A few dressed operators in place of all of T1 and T2: 8 electrons in 7 orbitals of dimethylamine with its C3–H10 bond stretched to 2.80 Å

Dimethylamine (C₂H₇N, SMILES CNC, with its heavy atoms numbered from the left), with its C3–H10 bond stretched from 1.09 to 2.80 Å. Bond lengths in Å: C1–N 1.45; C3–H9 1.10. We keep 8 electrons in 7 localized RHF/cc-pVDZ orbitals, and freeze the other 18. Filled in the mean field: 1 = σ(C1–N), 2 = σ(C3–H9), 3 = sp(N), 4 = σ(C3–H10). Empty: 5 = σ*(C3–H10), 6 = σ*(C3–H9), 7 = σ*(C1–N).

H = Σ h_pq E_pq + ½ Σ (pq|rs)(E_pq E_rs − δ_qr E_ps), where E_pq = a_p†a_q + b_p†b_q, and a and b annihilate up and down electrons. Our bounds are for this finite model, defined by these rounded integrals, with h_pq = h_qp, (pq|rs) = (qp|rs) = (rs|pq) and all others zero. Repulsion integrals under 15 were replaced by their mean field. All energies are in millihartree.
h11 = −3478, h22 = −3001, h33 = −3126, h44 = −1980, h55 = −2290, h66 = −2124, h77 = −2345, h12 = −10, h13 = −130, h14 = 50, h15 = −70, h17 = 390, h23 = 52, h24 = −4, h25 = −29, h26 = −225, h34 = −61, h35 = 70, h36 = −48, h37 = 75, h45 = −471, h46 = −54, h47 = −29, h56 = 17, h57 = 54, h67 = 17
(11|11) = 742, (11|22) = 254, (11|33) = 523, (11|44) = 181, (11|55) = 244, (11|66) = 254, (11|77) = 660, (22|22) = 707, (22|33) = 257, (22|44) = 275, (22|55) = 380, (22|66) = 634, (22|77) = 234, (33|33) = 702, (33|44) = 202, (33|55) = 265, (33|66) = 262, (33|77) = 494, (44|44) = 385, (44|55) = 379, (44|66) = 268, (44|77) = 172, (55|55) = 447, (55|66) = 370, (55|77) = 227, (66|66) = 624, (66|77) = 235, (77|77) = 651
(13|13) = 39, (17|17) = 162, (24|24) = 16, (25|25) = 28, (26|26) = 152, (37|37) = 28, (45|45) = 158, (56|56) = 22
(11|13) = 21, (11|14) = 20, (11|15) = 67, (11|17) = −56, (11|26) = 27, (11|35) = −34, (11|36) = 29, (11|37) = −29, (11|45) = 66, (11|47) = 22, (11|56) = −20, (11|57) = −32, (22|13) = −15, (22|14) = −21, (22|15) = −20, (22|17) = −24, (22|24) = −20, (22|26) = 17, (22|34) = 16, (22|35) = 19, (22|36) = −26, (22|45) = 135, (22|46) = 36, (33|13) = 40, (33|15) = 34, (33|17) = −135, (33|26) = 36, (33|35) = −62, (33|36) = 43, (33|37) = −18, (33|45) = 66, (33|56) = −22, (33|57) = −35, (44|15) = −21, (44|17) = −21, (44|24) = 16, (44|25) = 15, (44|26) = 41, (44|35) = 20, (44|45) = −43, (44|47) = −15, (55|14) = −16, (55|15) = −25, (55|17) = −35, (55|26) = 84, (55|35) = 21, (55|45) = 43, (66|14) = −20, (66|15) = −19, (66|17) = −26, (66|24) = −19, (66|34) = 15, (66|35) = 17, (66|36) = −26, (66|45) = 129, (66|46) = 34, (77|13) = 18, (77|14) = 19, (77|15) = 58, (77|17) = −17, (77|26) = 23, (77|35) = −34, (77|36) = 27, (77|37) = −24, (77|45) = 57, (77|47) = 23, (77|56) = −18, (77|57) = −26
(13|37) = −26, (14|45) = −15, (17|35) = 15, (17|57) = 25, (24|25) = 19, (24|26) = 19, (25|56) = 20, (26|45) = 43, (34|45) = 18, (45|46) = 16, (45|56) = −15

Can we bound the energy E of the lowest singlet to within 0.2 with a few well-chosen sums of cubic operators? The variational 2-RDM (two-electron reduced density matrix) lower bound, or bootstrap, is a semidefinite program. Its unknowns are the one- and two-body moments (expectation values), and it minimizes ⟨H⟩ under conditions that the true state meets. The moments that it finds, the minimizer, need not be those of any state. They can be taken real, and averaged over spin rotations. We start with the sum rules ⟨N⟩ = 8, ⟨E_pq N⟩ = 8⟨E_pq⟩ and ⟨S²⟩ = 0, and with ⟨O†O⟩ ≥ 0 for every O that removes two electrons (the P condition), adds two (Q) or moves one (G). The three-index conditions T1 and T2 are large, so we impose them only on a few chosen operators, such as eigenvectors of their matrices at the current minimizer. Each can give a separate inequality, or a row of a small matrix, which covers their combinations too. At each step we try further conditions, shortlist them by their results, and from that list keep the cheapest that meets the target, or else the cheapest that gains at least half as much as the best.

For orbital 1, say, α1 = a1†a1, β1 = b1†b1, α1′ = 1 − α1, n1 = E11, and m1 = 2 − n1. A configuration lists the number of electrons in each orbital. The upper bound comes from a trial state, here the lowest singlet eigenvector, at −14082.785. Its main configurations, with their weights rounded down, are 2222000 77.5%, 2220200 17.1%, 2221100 2.2%, 2022020 0.59%, 0222002 0.53%, 2220110 0.38%. Numbers are computed in floating point unless they are called proved. Proved bounds are rounded outwards. Unproved energies and gains can be off by 1 in their last digit, as we round them so that they add up. Working uses the printed numbers, an expectation value given without working uses the unrounded moments, and a 0 may be a small number rounded.

Step 1. P, Q and G give −14085.539, which leaves a gap of 2.754. We show a few of the moments, rounded, in units of 10⁻⁴. We mostly pick ones that differ a lot from the trial state's, or that a test below depends on.
moment | meaning | trial state | minimizer
m2n5 | holes in σ(C3–H9) times electrons in σ*(C3–H10) | 108 | 275
m2n6 | holes in σ(C3–H9) times electrons in σ*(C3–H9) | 331 | 383
m2n7 | holes in σ(C3–H9) times electrons in σ*(C1–N) | 4 | 135
n5n7 | electrons in σ*(C3–H10) times electrons in σ*(C1–N) | 93 | 254
n6n7 | electrons in σ*(C3–H9) times electrons in σ*(C1–N) | 4 | 137
E62² | a pair from σ(C3–H9) to σ*(C3–H9) | −1743 | −1798
E62E54 | electrons from σ(C3–H9) to σ*(C3–H9) and from σ(C3–H10) to σ*(C3–H10) | −512 | −680
Against the trial state, the minimizer changes the terms of H that move no electrons by +5.13. Among the others, it saves most on moving two electrons from σ(C3–H9) and σ(C3–H10) to σ*(C3–H10) and σ*(C3–H9) (−1.44), then a pair from σ(C3–H9) to σ*(C3–H9) (−0.83), then an electron from σ*(C3–H10) to σ*(C1–N) (−0.81).
With K = n5 + n6 + n7 electrons excited, ⟨K(K − 1)⟩/⟨K⟩ would be 1 for double excitations alone. It is 1.00 in the trial state and 1.17 in the minimizer, whose excitations come in larger bunches.

Erdahl's T1 condition is ⟨O†O + OO†⟩ ≥ 0 for any sum O of products of three annihilators. The three-body terms cancel. T2 is like T1, but for products of a creator followed by two annihilators.
We count one eigenvector for each spin multiplet, and mark the quartets with a star. T1's lowest eigenvalues are −50, −43, −40, −36, −33, −28, −24, −24*. T2's lowest eigenvalues are −82, −78, −65, −64, −62, −56, −55, −54. The lowest eigenvector of T2 begins 0.34 a5†b4a4 − 0.27 b4†b5b4 + 0.27 a4†b4a4 − 0.26 a4†b5a4 + 0.23 a4†b5a5. These terms carry 38% of its weight, and on their own give ⟨O†O + OO†⟩ = 2643, so the small terms are what makes it negative.

To find the numbered tests, we scan thousands of simple three-index inequalities at the minimizer, and pick a few that it breaks, favouring short ones with a large estimated gain.

(1) This tests a diagonal element of T1 on σ(C3–H9), σ*(C3–H10) and σ*(C3–H9), with u = a2a5a6, writing (u,v) for ⟨u†v + vu†⟩.
(u,u) = ⟨α2α5α6 + α2′α5′α6′⟩ = ⟨α2′ − α2′α5 − α2′α6 + α5α6⟩ = 107 − 69 − 101 + 45 = −18, which is impossible. The trial state gives 0.1.

T2′ extends T2 by letting each of its two squares add its own single annihilators, on any of the same orbitals, to O. Three sets in braces give the orbitals for each of O's three factors. Eigenvectors halfway to the trial state are taken at the mean of its moments and the minimizer's. Hastings's perturbative operators are [T, a_p] for empty p and [T†, a_p] for filled p, where T = ½ Σ (pi|qj) E_pi E_qj/(ε_i + ε_j − ε_p − ε_q), over filled i, j and empty p, q, has the double excitations of first-order perturbation theory, and ε is the diagonal of the Fock matrix.
A condition's cost is its number of Lagrange multipliers: one for an equation or inequality, and r(r + 1)/2 for each spin block with r rows, which makes 3724 for P, Q and G. Its gain is the rise in the bound when we add it and solve again.
To search for good orbitals for a type of condition, we estimate the gains of many choices, solve with up to three of the most promising, and list the best. Other candidates may just take the orbitals of a numbered test. In all we solve with 14 conditions, and list 12.
condition | cost | gain
lowest T1 eigenvector | 1 | 0.367
lowest T2 eigenvector | 1 | 0.328
T1 on {2}{5}{6} | 4 | 0.105
6 lowest T1 eigenvectors as separate inequalities | 6 | 0.510
6 lowest T2 eigenvectors as separate inequalities | 6 | 0.616
6 lowest T1 eigenvectors as one matrix | 21 | 0.600
6 lowest T2 eigenvectors as one matrix | 21 | 0.694
6 lowest T2 eigenvectors halfway to the trial state as one matrix | 21 | 0.764
T1 on {2}{5,6}{4,5,6} | 42 | 0.250
12 lowest T1 eigenvectors as one matrix | 58 | 0.765
T2′ on the commutators [H, a_p] | 231 | 0.000
T2′ on the perturbative operators | 231 | 0.018
We keep the 6 lowest T2 eigenvectors as separate inequalities, and the gap falls to 2.138.

Step 2.
moment | meaning | trial state | minimizer
m2n7 | holes in σ(C3–H9) times electrons in σ*(C1–N) | 4 | 120
n5n7 | electrons in σ*(C3–H10) times electrons in σ*(C1–N) | 93 | 193
n6n7 | electrons in σ*(C3–H9) times electrons in σ*(C1–N) | 4 | 124
E51n7 | an electron from σ(C1–N) to σ*(C3–H10), times electrons in σ*(C1–N) | −19 | −32
E62E54 | electrons from σ(C3–H9) to σ*(C3–H9) and from σ(C3–H10) to σ*(C3–H10) | −512 | −636

T1's lowest eigenvalues are −38, −32, −28, −26, −24, −22, −20, −19. T2's lowest eigenvalues are −54, −53, −48, −44, −44, −43, −41, −41.

(2) This tests the amplitude for moving an electron from σ(C1–N) to σ*(C3–H10) with the T2 operators u = b1†a1a7, v = b5†a1a7 and w = b7†a1a7.
(u,u) = ⟨α1β1′α7 + α1′β1α7′⟩ = ⟨α1′ − α1′β1′ − α1′α7 + β1′α7⟩ = 81 − 72 − 77 + 74 = 6
(v,v) = ⟨α1β5′α7 + α1′β5α7′⟩ = ⟨α7 + α1′β5 − α1′α7 − β5α7⟩ = 106 + 28 − 77 − 56 = 1
(w,w) = ⟨α1α7β7′ + α1′α7′β7⟩ = ⟨α7 − α1′α7 + α1′β7 − α7β7⟩ = 106 − 77 + 74 − 81 = 22
(u,v) = ⟨b5†b1α1′ − b5†b1α7⟩ = 1 − (−7) = 8
(u,w) = ⟨b7†b1α1′ − b7†b1α7⟩ = −9 − (−15) = 6
(v,w) = ⟨b7†b5α1′ − b7†b5α7⟩ = −2 − 4 = −6
For O = 2u − 2v − w, (O,O) = 4(6) + 4(1) + 22 − 8(8) − 4(6) + 4(−6) = −62, which is impossible. The trial state gives 39.

condition | cost | gain
lowest T1 eigenvector | 1 | 0.055
6 lowest T1 eigenvectors as separate inequalities | 6 | 0.135
6 lowest T2 eigenvectors as separate inequalities | 6 | 0.196
(2) with any coefficients | 6 | 0.041
6 lowest T1 eigenvectors as one matrix | 21 | 0.176
6 lowest T2 eigenvectors as one matrix | 21 | 0.205
T2 on {4,5}†{2}{4,6} | 46 | 0.010
12 lowest T1 eigenvectors as one matrix | 58 | 0.267
12 lowest T2 eigenvectors as one matrix | 78 | 0.259
6 lowest T2 eigenvectors in one matrix with those kept | 78 | 0.293
We keep the 6 lowest T2 eigenvectors as separate inequalities, and the gap falls to 1.942.

Step 3.
moment | meaning | trial state | minimizer
m4n7 | holes in σ(C3–H10) times electrons in σ*(C1–N) | 129 | 200
n5n7 | electrons in σ*(C3–H10) times electrons in σ*(C1–N) | 93 | 164
n6n7 | electrons in σ*(C3–H9) times electrons in σ*(C1–N) | 4 | 54
E75 | an electron from σ*(C3–H10) to σ*(C1–N) | 374 | 410
E62E54 | electrons from σ(C3–H9) to σ*(C3–H9) and from σ(C3–H10) to σ*(C3–H10) | −512 | −628

T1's lowest eigenvalues are −25, −23, −22, −20, −18, −17, −15, −14. T2's lowest eigenvalues are −44, −39, −35, −33, −31, −31, −28, −27. The lowest eigenvector of T2 begins 0.32 a4†b4a4 + 0.31 a4†b5a5 + 0.29 a5†a5b4 + 0.29 b5†b5b4 − 0.25 b7†b5b4. These terms carry 43% of its weight, and on their own give ⟨O†O + OO†⟩ = 281.

(3) This tests the amplitude for moving an electron from σ*(C3–H10) to σ*(C1–N) with the T2 operators u = b5†a1a7, v = b1†a1a7 and w = b5†a1a5.
(u,u) = ⟨α1β5′α7 + α1′β5α7′⟩ = ⟨α7 + α1′β5 − α1′α7 − β5α7⟩ = 103 + 22 − 76 − 49 = 0
(v,v) = ⟨α1β1′α7 + α1′β1α7′⟩ = ⟨α1′ − α1′β1′ − α1′α7 + β1′α7⟩ = 80 − 72 − 76 + 74 = 6
(w,w) = ⟨α1α5β5′ + α1′α5′β5⟩ = ⟨α5 − α1′α5 + α1′β5 − α5β5⟩ = 1964 − 29 + 22 − 1783 = 174
(u,v) = ⟨b5†b1α1′ − b5†b1α7⟩ = 0 − (−7) = 7
(u,w) = ⟨a7†a5 − a7†a5α1′ − a7†a5β5⟩ = 205 − 2 − 171 = 32
(v,w) = ⟨−a7†b5†b1a5⟩ = 11
For O = 7u − 3v − w, (O,O) = 49(0) + 9(6) + 174 − 42(7) − 14(32) + 6(11) = −448, which is impossible. The trial state gives 193.

We solve with 12 conditions, and list 11.
condition | cost | gain
lowest T2 eigenvector | 1 | 0.047
6 lowest T1 eigenvectors as separate inequalities | 6 | 0.088
6 lowest T2 eigenvectors as separate inequalities | 6 | 0.091
(3) with any coefficients | 6 | 0.026
6 lowest T1 eigenvectors as one matrix | 21 | 0.105
6 lowest T1 eigenvectors halfway to the trial state as one matrix | 21 | 0.167
6 lowest T2 eigenvectors as one matrix | 21 | 0.109
12 lowest T1 eigenvectors as one matrix | 67 | 0.206
T1 on {1}{5,7}{1,3,4,7} | 106 | 0.100
6 lowest T2 eigenvectors in one matrix with those kept | 171 | 0.318
T2′ on the perturbative operators | 231 | 0.002
We keep the 6 lowest T1 eigenvectors halfway to the trial state as one matrix, and the gap falls to 1.775.

Step 4. The unit is now 10⁻⁵.
moment | meaning | trial state | minimizer
m2n6 | holes in σ(C3–H9) times electrons in σ*(C3–H9) | 3314 | 3525
m2n7 | holes in σ(C3–H9) times electrons in σ*(C1–N) | 39 | 416
n6n7 | electrons in σ*(C3–H9) times electrons in σ*(C1–N) | 44 | 490
E65n6 | an electron from σ*(C3–H10) to σ*(C3–H9), times electrons in σ*(C3–H9) | 34 | −58
E62E54 | electrons from σ(C3–H9) to σ*(C3–H9) and from σ(C3–H10) to σ*(C3–H10) | −5122 | −6130
Against the trial state, the minimizer changes the terms of H that move no electrons by +2.94. Among the others, it saves most on moving two electrons from σ(C3–H9) and σ(C3–H10) to σ*(C3–H10) and σ*(C3–H9) (−0.87), then an electron from σ*(C3–H10) to σ*(C1–N) (−0.55), then a pair from σ(C3–H9) to σ*(C3–H10) (−0.44).

T1's lowest eigenvalues are −215, −186, −177, −152, −138, −134, −119, −112. T2's lowest eigenvalues are −345, −307, −278, −262, −254, −244, −232, −226. The lowest eigenvector of T2 begins 0.38 a4†b5a5 + 0.34 a5†a5b4 + 0.32 b5†b5b4 + 0.23 a4†b4a4 − 0.16 a4†a5b4. These terms carry 44% of its weight, and on their own give ⟨O†O + OO†⟩ = 974.

(4) This tests the amplitude for moving an electron from σ(C3–H9) to σ(C3–H10) with the T1 operators u = a2a6b6, v = a2a5b6 and w = a4a6b6.
(u,u) = ⟨α2α6β6 + α2′α6′β6′⟩ = ⟨α2′ − α2′α6 − α2′β6 + α6β6⟩ = 990 − 933 − 829 + 809 = 37
(v,v) = ⟨α2α5β6 + α2′α5′β6′⟩ = ⟨α2′ − α2′α5 − α2′β6 + α5β6⟩ = 990 − 325 − 829 + 488 = 324
(w,w) = ⟨α4α6β6 + α4′α6′β6′⟩ = ⟨α4′ − α4′α6 − α4′β6 + α6β6⟩ = 19618 − 451 − 431 + 809 = 19545
(u,v) = ⟨−a6†a5α2′ + a6†a5β6⟩ = −8 + (−29) = −37
(u,w) = ⟨−a4†a2 + a4†a2α6 + a4†a2β6⟩ = −838 + (−49) + 49 = −838
(v,w) = ⟨a4†a6†a5a2⟩ = −789
For O = 19u + 4v + w, (O,O) = 361(37) + 16(324) + 19545 + 152(−37) + 38(−838) + 8(−789) = −5694, which is impossible. The trial state gives 5181. Mixing in 5694/10875 ≈ 52% of the trial state would repair it, so alone it can close at most that much of the gap.

We solve with 12 conditions, and list 10.
condition | cost | gain
(4) alone | 1 | 0.009
6 lowest T1 eigenvectors as separate inequalities | 6 | 0.112
6 lowest T2 eigenvectors as separate inequalities | 6 | 0.130
6 lowest T1 eigenvectors as one matrix | 21 | 0.140
6 lowest T1 eigenvectors halfway to the trial state as one matrix | 21 | 0.155
6 lowest T2 eigenvectors as one matrix | 21 | 0.164
6 lowest T2 eigenvectors halfway to the trial state as one matrix | 21 | 0.204
6 lowest T1 eigenvectors in one matrix with those kept | 78 | 0.214
T2 on {1,5,7}†{7}{1,5} | 99 | 0.023
6 lowest T2 eigenvectors in one matrix with those kept | 171 | 0.326
We keep the 6 lowest T2 eigenvectors halfway to the trial state as one matrix, and the gap falls to 1.571.

Step 5. The unit is now 10⁻⁴.
moment | meaning | trial state | minimizer
m2n5 | holes in σ(C3–H9) times electrons in σ*(C3–H10) | 108 | 124
m2n6 | holes in σ(C3–H9) times electrons in σ*(C3–H9) | 331 | 348
m2n7 | holes in σ(C3–H9) times electrons in σ*(C1–N) | 4 | 41
n6n7 | electrons in σ*(C3–H9) times electrons in σ*(C1–N) | 4 | 43
E62E54 | electrons from σ(C3–H9) to σ*(C3–H9) and from σ(C3–H10) to σ*(C3–H10) | −512 | −597

T1's lowest eigenvalues are −19, −19, −16, −15, −14, −13, −12, −11. T2's lowest eigenvalues are −29, −28, −28, −26, −26, −25, −22, −21. The lowest eigenvector of T2 begins 0.36 a5†b5a5 + 0.28 a5†b4a4 − 0.21 a4†b5a4 + 0.20 b1†b5b4 + 0.17 a4†b4a4. These terms carry 32% of its weight, and on their own give ⟨O†O + OO†⟩ = 356.

(5) This tests the amplitude for moving an electron from σ*(C3–H10) to σ*(C1–N) with the T1 operators u = a2a5a6 and v = a2a6a7.
(u,u) = ⟨α2α5α6 + α2′α5′α6′⟩ = ⟨α2′ − α2′α5 − α2′α6 + α5α6⟩ = 98 − 31 − 92 + 24 = −1, which is already impossible
(v,v) = ⟨α2α6α7 + α2′α6′α7′⟩ = ⟨α2′ − α2′α6 − α2′α7 + α6α7⟩ = 98 − 92 − 11 + 11 = 6
(u,v) = ⟨a7†a5α2′ − a7†a5α6⟩ = 2 − (−3) = 5
For O = 2u − v, (O,O) = 4(−1) + 6 − 4(5) = −18, which is impossible. The trial state gives 4.1.

We solve with 11 conditions, and list 10.
condition | cost | gain
lowest T1 eigenvector | 1 | 0.038
lowest T2 eigenvector | 1 | 0.079
(5) with any coefficients | 3 | 0.008
6 lowest T1 eigenvectors as separate inequalities | 6 | 0.076
6 lowest T2 eigenvectors as separate inequalities | 6 | 0.106
6 lowest T1 eigenvectors as one matrix | 21 | 0.094
6 lowest T2 eigenvectors as one matrix | 21 | 0.119
6 lowest T1 eigenvectors in one matrix with those kept | 78 | 0.133
T1 on {6}{2,4,5}{2,4,5,6} | 84 | 0.040
6 lowest T2 eigenvectors in one matrix with those kept | 300 | 0.324
We keep the 6 lowest T2 eigenvectors in one matrix with those kept, and the gap falls to 1.247.

Step 6.
moment | meaning | trial state | minimizer
m3 | holes in sp(N) | 51 | 68
m2n7 | holes in σ(C3–H9) times electrons in σ*(C1–N) | 4 | 38
n6n7 | electrons in σ*(C3–H9) times electrons in σ*(C1–N) | 4 | 40
E75 | an electron from σ*(C3–H10) to σ*(C1–N) | 374 | 401
E52E64 | electrons from σ(C3–H9) to σ*(C3–H10) and from σ(C3–H10) to σ*(C3–H9) | 281 | 206

T1's lowest eigenvalues are −12, −11, −9.8, −9.1, −8.4, −7.9, −6.5, −6.0. T2's lowest eigenvalues are −18, −17, −16, −15, −15, −14, −14, −13. The lowest eigenvector of T2 begins 0.29 a7†a7b1 + 0.24 b7†b7b1 − 0.22 a7†a5b4 − 0.19 b4†b5b1 + 0.18 a7†b5a5. These terms carry 26% of its weight, and on their own give ⟨O†O + OO†⟩ = 125.

We solve with 10 conditions, and list 9.
condition | cost | gain
lowest T1 eigenvector | 1 | 0.036
lowest T2 eigenvector | 1 | 0.056
6 lowest T1 eigenvectors as separate inequalities | 6 | 0.086
6 lowest T2 eigenvectors as separate inequalities | 6 | 0.101
6 lowest T1 eigenvectors as one matrix | 21 | 0.094
6 lowest T2 eigenvectors as one matrix | 21 | 0.119
6 lowest T1 eigenvectors in one matrix with those kept | 78 | 0.137
T1 on {6}{2,4,5}{2,4,5,6} | 84 | 0.030
6 lowest T2 eigenvectors in one matrix with those kept | 465 | 0.185
We keep the 6 lowest T2 eigenvectors as separate inequalities, and the gap falls to 1.146.

We stop here, at our limit of six steps.

These six additions cost 360, and fall short of the target. Leaving out each addition in turn would lose 0.000, 0.000, 0.421, 0.000, 0.407 and 0.101. For comparison, P, Q and G would leave 0.564 with all of T1 at a cost of 6958, or 0.036 with all of T2′ at a cost of 74781.

For the conditions that we kept, the Lagrange multipliers write H as a constant plus terms with nonnegative expectation values (a sum-of-squares certificate, too long to print). Rounding them and the trial state, checking in exact arithmetic and rounding the result outwards proves −14083.932 ≤ E ≤ −14082.785.
Evaluating the certificate in the trial state shows where the remaining gap is, rounded so as to add up: 0.061 in P, 0.163 in Q, 0.442 in G, 0.102 in step 3's addition, 0.298 in step 5's addition and 0.080 in step 6's addition. The other conditions have under 0.001 each.